A one-dimensional cluster A₂B₂C with contact forces

The real line holds two bosons A of mass 2, two bosons B of mass 3 and a fixed centre C. H = Σpᵢ²/2mᵢ + Σgᵢⱼδ(xᵢ − xⱼ) over ten pairs (ħ = 1), where g(AA) = −1, g(AB) = 2, g(AC) = −4, g(BB) = −2 and g(BC) = −2. Is A₂B₂C stable, and where is the bottom E of its spectrum?

Decimal bounds are rounded outwards (lower ones down, upper ones up). Percentages come from the printed bounds.

A pair of reduced mass μ has the cusp exp(−κ|x|), with κ = −μg: κ(AA) = 1 × 1 = 1, κ(AB) = −2 × 6/5 = −12/5, κ(AC) = 4 × 2 = 8, κ(BB) = 2 × 3/2 = 3 and κ(BC) = 2 × 3 = 6. So A₂ is bound at −½ × 1 × 1 = −1/2, AC is bound at −½ × 8 × 4 = −16, B₂ is bound at −½ × 3 × 2 = −3 and BC is bound at −½ × 6 × 2 = −6.

Share each particle's kinetic energy equally among its attractive pairs (two for A, two for B), which then have reduced masses μ(AA) = 2, μ(AC) = 4, μ(BB) = 3 and μ(BC) = 6. Dropping the AB repulsion leaves E ≥ −Σμg²/2 = −95.

Barta: E is at least the least Hψ/ψ of any positive ψ. The product ψ of the ten cusps cancels every δ, and decays in each gap at the rate a = Σκ of the pairs spanning it. With vᵢ = −∂ᵢ ln ψ/mᵢ, the 16 orderings up to reflection have
ordering | a | v | Hψ/ψ = −Σ½mv² | probability, rounded to sum to 1
AABBC | 21/5, 32/5, 101/5, 28 | −21/10, −11/10, −23/5, −13/5, 0 | −95/2 | 0.0086
AABCB | 21/5, 32/5, 101/5, 21/5 | −21/10, −11/10, −23/5, 0, 7/5 | −403/10 | 0.0576
AACBB | 21/5, 32/5, 12/5, 21/5 | −21/10, −11/10, 0, −3/5, 7/5 | −91/10 | 0.4843
ABABC | 21/5, 66/5, 101/5, 28 | −21/10, −3, −7/2, −13/5, 0 | −403/10 | 0.0042
ABACB | 21/5, 66/5, 101/5, 21/5 | −21/10, −3, −7/2, 0, 7/5 | −331/10 | 0.0279
ABBAC | 21/5, 66/5, 81/5, 28 | −21/10, −3, −1, −59/10, 0 | −2711/50 | 0.0052
ABBCA | 21/5, 66/5, 81/5, 21/5 | −21/10, −3, −1, 0, 21/10 | −1191/50 | 0.0348
ABCAB | 21/5, 66/5, 66/5, 21/5 | −21/10, −3, 0, 9/2, 7/5 | −411/10 | 0.0427
ABCBA | 21/5, 66/5, 66/5, 21/5 | −21/10, −3, 0, 3, 21/10 | −1791/50 | 0.0213
ACABB | 21/5, 81/5, 12/5, 21/5 | −21/10, 0, 69/10, −3/5, 7/5 | −111/2 | 0.1913
ACBAB | 21/5, 81/5, 66/5, 21/5 | −21/10, 0, 1, 9/2, 7/5 | −291/10 | 0.0348
BAABC | 21/5, 66/5, 101/5, 28 | −7/5, −9/2, −7/2, −13/5, 0 | −2279/50 | 0.0042
BAACB | 21/5, 66/5, 101/5, 21/5 | −7/5, −9/2, −7/2, 0, 7/5 | −1919/50 | 0.0279
BABAC | 21/5, 66/5, 81/5, 28 | −7/5, −9/2, −1, −59/10, 0 | −119/2 | 0.0052
BACAB | 21/5, 66/5, 66/5, 21/5 | −7/5, −9/2, 0, 9/2, 7/5 | −2319/50 | 0.0213
BBAAC | 21/5, 12/5, 81/5, 28 | −7/5, 3/5, −69/10, −59/10, 0 | −859/10 | 0.0287
The least value, in BBAAC, proves E ≥ −859/10 = −85.9000. The probabilities go as 1/Πa, halved for ABCBA and BACAB with no separate mirror image, and averaging with their unrounded values gives E ≤ −28.5154.

The v need not be a gradient. Squaring ∂ᵢ + mᵢvᵢ proves E ≥ −max Σ½mv² whenever the separation speeds of two neighbours, before and after their exchange, add up to at least −2g: 2 for AA, −4 for AB, 8 for AC, 4 for BB and 4 for BC. The centre C keeps v = 0. The optimum rounds to this, with v reversed and negated in mirror images.
ordering | v | Σ½mv²
AABBC | −0.5, 0.5, −4.46, −2.46, 0 | 39.4148
AABCB | −0.5, 0.5, −4.85, 0, 1.54 | 39.34115
AACBB | −4.73, −3.73, 0, −0.85, 1.15 | 39.3533
ABABC | −2.01, −3.34, −2.26, −2.69, 0 | 36.73525
ABACB | −3.03, −3.77, −2.4, 0, 1.37 | 39.0756
ABBAC | −1.6, −3.05, −0.94, −4.42, 0 | 37.37555
ABBCA | −1.98, −3.49, −1.46, 0, 3.64 | 38.63755
ABCAB | −1.46, −1.53, 0, 5.61, 1.15 | 39.0988
ABCBA | −3.07, −2.56, 0, 2.56, 3.07 | 38.5106
ACABB | −4.26, 0, 4.27, −1, 1 | 39.3805
ACBAB | −3.46, 0, 2.49, 3.8, 1.41 | 38.6939
BAABC | −1.37, −3.62, −2.46, −3.15, 0 | 36.8551
BAACB | −1.43, −4.64, −3.63, 0, 0.92 | 39.04345
BABAC | −1.17, −3.29, −1.4, −4.6, 0 | 36.97745
BACAB | −0.51, −4.38, 0, 4.38, 0.51 | 39.1491
BBAAC | −1, 1, −4.74, −3.74, 0 | 39.4552
In ACABB, for instance, AC has 4.26 + 3.74 = 8 with CAABB, CA has 4.27 + 3.73 = 8 with AACBB, AB has −5.27 + 1.31 = −3.96 with ACBAB and BB has 2 × 2 = 4. Hence E ≥ −39.4552.

For an upper bound, let the rate in a gap depend freely on the two groups that it separates: a = 8.9 for A–AB₂C, 3 for B–A₂BC, 16.4 for C–A₂B₂, 16.3 for A₂–B₂C, 13.1 for AB–ABC, 8.9 for AC–AB₂, 0.01 for B₂–A₂C and 21.1 for BC–A₂B.
ordering | probability | v | Σ½mv² | contacts Σga
AABBC | under 0.0001 | −4.45, −3.7, −1.6, 47/30, 0 | 41.01 | −8.9 + 32.6 − 42.2 − 32.8 = −51.3
AABCB | 0.0001 | −4.45, −3.7, −1.6, 0, 1 | 38.83 | −8.9 + 32.6 − 42.2 − 6 = −24.5
AACBB | 0.2608 | −4.45, −3.7, 0, −299/300, 1 | 36.48 | −8.9 − 65.2 − 0.02 − 6 = −80.12
ABABC | under 0.0001 | −4.45, −1.4, −4, 47/30, 0 | 42.42 | 17.8 + 26.2 + 42.2 − 32.8 = 53.4
ABACB | 0.0002 | −4.45, −1.4, −4, 0, 1 | 40.24 | 17.8 + 26.2 − 84.4 − 6 = −46.4
ABBAC | 0.0001 | −4.45, −1.4, 1.4, −3.75, 0 | 39.75 | 17.8 − 26.2 + 17.8 − 65.6 = −56.2
ABBCA | 0.0001 | −4.45, −1.4, 1.4, 0, 4.45 | 45.49 | 17.8 − 26.2 − 17.8 − 35.6 = −61.8
ABCAB | 0.0002 | −4.45, −1.4, 0, 5.05, 1 | 49.75 | 17.8 − 26.2 − 52.4 + 6 = −54.8
ABCBA | under 0.0001 | −4.45, −1.4, 0, 1.4, 4.45 | 45.49 | 17.8 − 26.2 − 26.2 + 17.8 = −16.8
ACABB | 0.4777 | −4.45, 0, 4.445, −299/300, 1 | 42.55 | −35.6 − 35.6 + 0.02 − 6 = −77.18
ACBAB | 0.0004 | −4.45, 0, −1.4, 5.05, 1 | 49.75 | −35.6 − 17.8 + 26.2 + 6 = −21.2
BAABC | 0.0001 | −1, −5.05, −4, 47/30, 0 | 46.68 | 6 − 13.1 + 42.2 − 32.8 = 2.3
BAACB | 0.0005 | −1, −5.05, −4, 0, 1 | 44.50 | 6 − 13.1 − 84.4 − 6 = −97.5
BABAC | 0.0002 | −1, −5.05, 1.4, −3.75, 0 | 44.01 | 6 + 26.2 + 17.8 − 65.6 = −15.6
BACAB | 0.0004 | −1, −5.05, 0, 5.05, 1 | 54.01 | 6 − 52.4 − 52.4 + 6 = −92.8
BBAAC | 0.2592 | −1, 299/300, −4.445, −3.75, 0 | 36.81 | −6 + 0.02 − 8.9 − 65.6 = −80.48
The unrounded entries give E ≤ −39.2616, and sums of 3, 8 and 24 such functions, with identical particles told apart and then symmetrized, give −39.2845, −39.3194 and −39.3242 (2.2 s).

Against E ≤ −39.3242, relative gaps are 142% for shared kinetic energy, 118% for Barta and 0.17% for the unrounded v, whose bound is −39.3917 (0.11 s). Dropping the AB repulsion lowers that to −56.595.

The same bound on the fragments gives thresholds of at least −39.3755 for B₂ + A₂C, at least −36.3755 for B + A₂BC, at least −24.9952 for A + AB₂C, at least −20.7800 for A₂ + B₂C, at least −19.0001 for AC + AB₂, at least −17.3177 for AB + ABC, at least −6.5001 for BC + A₂B and at least −3.5001 for C + A₂B₂. The upper bound is not below the value for B₂ + A₂C, so stability is left open.